Free energy of the six-state Potts ferromagnet on the Lieb lattice

The infinite Lieb lattice has sites A, B and C in each cell (x,y). The bonds are A–B, A–B(−1,0), A–C, A–C(0,−1) and their translates, where a bare letter means cell 0. Each site has one of the colours a, b, c, d, e, f, and δᵢⱼ is 1 for equal colours and 0 otherwise. The Boltzmann weight has a factor 8^δᵢⱼ for each bond. Z sums these weights on a box of N sites with free boundaries. Bound p = lim (ln Z)/N, which is −βf per site.

Bounds are rounded outwards (lower ones down, upper ones up). Gaps and percentages come from the printed numbers.

Give the states a, b, c, d, e, f independent probabilities (1/1778, 1/1778, 1/1778, 1/1778, 1/1778, 1773/1778) on A; (1/62, 1/62, 1/62, 1/62, 1/62, 57/62) on B and C. By Gibbs–Bogoliubov, p is at least any state's entropy plus its mean log weight, here 0.2814 + 1.2224 ln 8, so p ≥ 2.8233.

Order the sites by y, then x, then letter, and write the weight as a product of one factor W per site, which depends on that site and on a few earlier ones, its shield. Summing over the last site turns its W into a number R(shield), and so on backwards, so each site multiplies Z by between min R and max R. Moving a positive factor from some sites in one W to their translates in another leaves p unchanged, and can make R more even. Each site is numbered 0, and its shield 1, 2, … is the first k of its list, but always includes those before the semicolon, with which it interacts.
A: B(−1,0), C(0,−1); C(1,−1), C(−1,0), C(2,−1), C(−2,0), C(3,−1)
B: A; C(1,−1), C(2,−1), C(3,−1), C(−1,0), C(4,−1), C(−2,0)
C: A; C(−1,0), C(−2,0), B, C(1,−1), C(2,−1), C(−3,0)
Shield states are listed up to permuting the colours.

With nothing moved, only the sites that interact with site 0 matter.
A: W = 8^(δ₀₁ + δ₀₂), so R(aa) = 64 + 5 = 69, R(ab) = 2×8 + 4 = 20.
B: W = 8^δ₀₁, and R = 8 + 5 = 13 always.
C: W = 8^δ₀₁, and R = 8 + 5 = 13 always.
Hence 20 × 13 × 13 ≤ e^(3p) ≤ 69 × 13 × 13, and 2.708 ≤ p ≤ 3.122.

At k = 2, move factors from 1,2 of A to 0,2 of B.
A: W = 8^(δ₀₁ + δ₀₂) · (1/3)^δ₁₂, so R(aa) = 64/3 + 5×1/3 = 23, R(ab) = 2×8 + 4 = 20.
B: W = 8^δ₀₁ · 3^δ₀₂, so R(aa) = 24 + 5 = 29, R(ab) = 8 + 3 + 4 = 15.
C: W = 8^δ₀₁, and R = 8 + 5 = 13 always.
Hence 20 × 15 × 13 ≤ e^(3p) ≤ 23 × 29 × 13, and 2.756 ≤ p ≤ 3.023.

At k = 3, move factors from 1,2 of A to 0,2 of B; 1,3 of A to 0,3 of B; 2,3 of A to 2,0 of C and 1,2 of B to 0,3 of A.
A: W = 8^(δ₀₁ + δ₀₂) · (3/10)^δ₁₂ · (5/7)^(δ₁₃ + δ₂₃) · (21/10)^δ₀₃, so R(aaa) = 144/7 + 5×15/98 = 2091/98, R(aab) = 96/5 + 63/100 + 4×3/10 = 2103/100, R(aba) = R(abb) = 12 + 40/7 + 4×5/7 = 144/7, R(abc) = 2×8 + 21/10 + 3 = 211/10.
B: W = 8^δ₀₁ · (10/3)^δ₀₂ · (7/5)^δ₀₃ · (10/21)^δ₁₂, so R(aaa) = 160/9 + 5×10/21 = 1270/63, R(aab) = 800/63 + 2/3 + 4×10/21 = 962/63, R(aba) = 56/5 + 10/3 + 4 = 278/15, R(abb) = 8 + 14/3 + 4 = 50/3, R(abc) = 8 + 10/3 + 7/5 + 3 = 236/15.
C: W = 8^δ₀₁ · (7/5)^δ₀₂, so R(aaa) = R(aab) = 56/5 + 5 = 81/5, R(aba) = R(abb) = R(abc) = 8 + 7/5 + 4 = 67/5.
Hence 144/7 × 962/63 × 67/5 ≤ e^(3p) ≤ 2091/98 × 1270/63 × 81/5, and 2.781 ≤ p ≤ 2.950.

Next, arbitrary moved factors are optimized for each side separately, the lower one by a local search. The upper bound is then the Markov entropy decomposition, which replaces the entropy per site by that of a site given its shield. Gaps are relative to Δ = p − 2.2539, the gain over uniformly random states, which is 0.597 at the midpoint of the best bounds.
k | shield states | p ≥ | p ≤ | gap/Δ | time
1 | 4 | 2.831 | 3.122 | 49% | 0.1 s
2 | 6 | 2.837 | 3.015 | 30% | 0.1 s
3 | 15 | 2.839 | 2.936 | 16% | 0.2 s
4 | 45 | 2.839 | 2.911 | 12% | 0.3 s
5 | 156 | 2.839 | 2.880 | 6.9% | 0.7 s
6 | 609 | 2.839 | 2.867 | 4.7% | 4 s
7 | 2,628 | 2.839 | 2.863 | 4.0% | 34 s

Adding C(1,−1) for A, C(2,−1) for B and C(−2,0) for C at k = 3 divides the gap by 1.8, while adding C(3,−1) for A, C(−2,0) for B and C(−3,0) for C at k = 7 removes 14% of it. The Bethe approximation, 2.8404, is not excluded by the bounds. At k = 5, the upper bound is 3.122 with nothing moved, no better with one-site factors, 2.884 with pairs, 2.882 with triples and 2.880 with four-site factors, as with all factors.

The local distribution that attains the k = 7 upper bound has, uncertified, ⟨δᵢⱼ⟩ = 0.772, against 0.917 in the product state. With the weight 8^(δᵢⱼ) changed to w^(δᵢⱼ), w = 16/3 gives p ≤ 2.520 and w = 12 gives p ≤ 3.341. As p is convex in ln w, with slope (4/3)⟨δᵢⱼ⟩, chords to p ≥ 2.839 prove 0.59 ≤ ⟨δᵢⱼ⟩ ≤ 0.93, averaged over bonds. For the entropy s = p − (4/3)⟨δᵢⱼ⟩ ln(8) that means 0.26 ≤ s ≤ 1.23, out of ln 6 = 1.792.